Local-energy lower bounds in the ³Pᵉ sector of the two-electron ion with Z = 0.9

Two electrons move in continuous space around a fixed nucleus of charge 0.9. In atomic units,
H = p₁²/2 + p₂²/2 − 0.9/r₁ − 0.9/r₂ + 1/r₁₂.
The ³Pᵉ sector has L = 1, even parity and antisymmetry in the positions of 1 and 2. It has no s orbitals, so its continuum starts at E∞ = −0.10125, the 2p energy of the one-electron ion. Bound the bottom E₁ of its spectrum from below without knowing any higher level, with gaps relative to |E∞|.

Bounds are rounded outwards (lower ones down, upper ones up). Gaps come from the printed numbers, as does the final percentage, which is rounded up.

Barta's inequality. Every function of the sector with L_z = 1 is A times a function of r₁, r₂, r₁₂, with wⱼ = xⱼ + iyⱼ and A = w₁z₂ − z₁w₂. Take φ = N exp(−S) with N = A, which needn't be normalizable. Writing ψ = φf gives ⟨H⟩ = ∫ |φ|² Σᵢ|∇ᵢf|²/(2mᵢ) + ⟨Hφ/φ⟩, so E₁ is at least the infimum of the local energy Hφ/φ = V + Σᵢ(ΔᵢS − |∇ᵢS|² + 2∇ᵢS·∇ᵢN/N)/(2mᵢ), as the kinetic energy annihilates N. The poles of the potential V cancel if S's slope in each distance is exactly that pair's reduced mass times its attraction, divided by 1 plus the order of N's zero where that pair meets, here 1 × 0.9/2 and −0.5 × 1/2. That gives S₀ = 0.45r₁ + 0.45r₂ − 0.25r₁₂ and, with θᵢ the angle at particle i,
Hφ/φ = −0.265 + 0.1125 cos θ₁ + 0.1125 cos θ₂.
This is least on a straight line, since a stationary triangle would need all three cosines' coefficients to share a strict sign. With particle 1, 2 or 3 in the middle it is −0.265, −0.265 or −0.04, so E₁ ≥ −0.265. Dropping the repulsion gives −0.2025, which is better. From above, 154 Hylleraas terms reach only −0.10110240, so the bound is E₁ ≤ E∞ ≤ −0.10125000.

Cubic corrections. Take S = S₀ + P/(ℓ² + r₁² + r₂²) with ℓ = 7, where the cubic P leaves those slopes unchanged wherever two particles meet. Hφ/φ is concave in P, so the best P solves a convex problem. Its terms were dropped one at a time, always the one least missed on a sample of triangles. The table admits them in the reverse order, and gives the best bound so far:
term added | E₁ ≥ | gap/|E∞|
(r₁ + r₂)(r₁r₂ − r₁₂²) | −0.265 | 1.6
(r₁² + r₂²) | −0.248 | 1.4
(r₁³ + r₂³) | −0.1702 | 0.68
r₁₂³ | −0.1661 | 0.64
[r₁r₂(r₁ + r₂ − r₁₂) + r₁₂(r₁² + r₂²)/2] | −0.1263 | 0.25
r₁₂² | −0.1263 | 0.25
With all the terms, ℓ = 3 gives −0.1345, ℓ = 20 gives −0.1404 and ℓ = 50 gives −0.1889.

Certificates. Clearing denominators turns Hφ/φ − E into a polynomial of degree 11, and its Bernstein coefficients are checked to be nonnegative on boxes of size and shape that cover all triangles, however large. With P's coefficients rounded, which can cost a little,
P = 3(r₁² + r₂²) − 0.22(r₁³ + r₂³) − 0.12(r₁ + r₂)(r₁r₂ − r₁₂²) proves E₁ ≥ −0.1717;
P = 4.88(r₁² + r₂²) − 0.356(r₁³ + r₂³) − 0.0271r₁₂³ − 0.145(r₁ + r₂)(r₁r₂ − r₁₂²) proves E₁ ≥ −0.1665;
P = 3.4(r₁² + r₂²) − 0.36(r₁³ + r₂³) − 0.088r₁₂³ − 0.19(r₁ + r₂)(r₁r₂ − r₁₂²) + 0.16[r₁r₂(r₁ + r₂ − r₁₂) + r₁₂(r₁² + r₂²)/2] proves E₁ ≥ −0.1276. On a few triangles, the local energy of S₀ compares as follows with that for the last P, whose three parts use the unrounded slopes:
r₁, r₂, r₁₂ | Hφ/φ for S₀ | S's three slopes | V | terms linear in S | quadratic term | Hφ/φ
2, 4, 2 | −0.265 | 0.534, 0.530, −0.195 | −0.1750 | 0.4074 | −0.3218 | −0.0894
2, 4, 6 | −0.040 | 0.588, 0.603, −0.185 | −0.508 | 0.771 | −0.169 | 0.094
2, 10, 8 | −0.265 | 0.474, 0.219, −0.0885 | −0.415 | 0.461 | −0.167 | −0.121
4, 6, 8 | −0.089 | 0.502, 0.422, −0.113 | −0.250 | 0.297 | −0.147 | −0.100
6, 8, 10 | −0.108 | 0.408, 0.301, −0.0680 | −0.163 | 0.146 | −0.100 | −0.117
12, 16, 20 | −0.108 | 0.318, 0.151, −0.00840 | −0.0813 | 0.0488 | −0.0594 | −0.0919

What holds the cubic bound down at ℓ = 7. The dual optimum (uncertified) is a distribution over the triangles where Hφ/φ is least, here with r₁ ≤ r₂. Each row merges nearby triangles and shows the heaviest:
weight | r₁, r₂, r₁₂
34% | infinitely large, as 0.21 : 0.82 : 1.00
31% | infinitely large, as ≈ 0 : 1.00 : 1.00 (flat)
15% | infinitely large, as 1.00 : 1.00 : ≈ 0 (flat)
13% | 7.2, 7.3, 13.0
6% | ≈ 0, 11.2, 11.2 (flat)
1% | all others

Higher degrees. Take S = S₀ + P/(ℓ² + r₁² + r₂²)ⁿ, with P of degree 2n + 1 and ℓ from a coarse scan:
n | coefficients | ℓ | E₁ ≥ | gap/|E∞| | seconds
1 | 6 | 7 | −0.1263 | 0.25 | 0.4
2 | 23 | 10 | −0.1019 | 0.0064 | 2
3 | 55 | 7 | −0.10125102 | 1.0e-5 | 3
At n = 3 the search stopped at its tolerance, 1e-5 of the energy.
So −0.10125102 ≤ E₁ ≤ −0.10125000. That doesn't decide whether the outer electron binds, but any binding is under 0.0011% of |E∞|.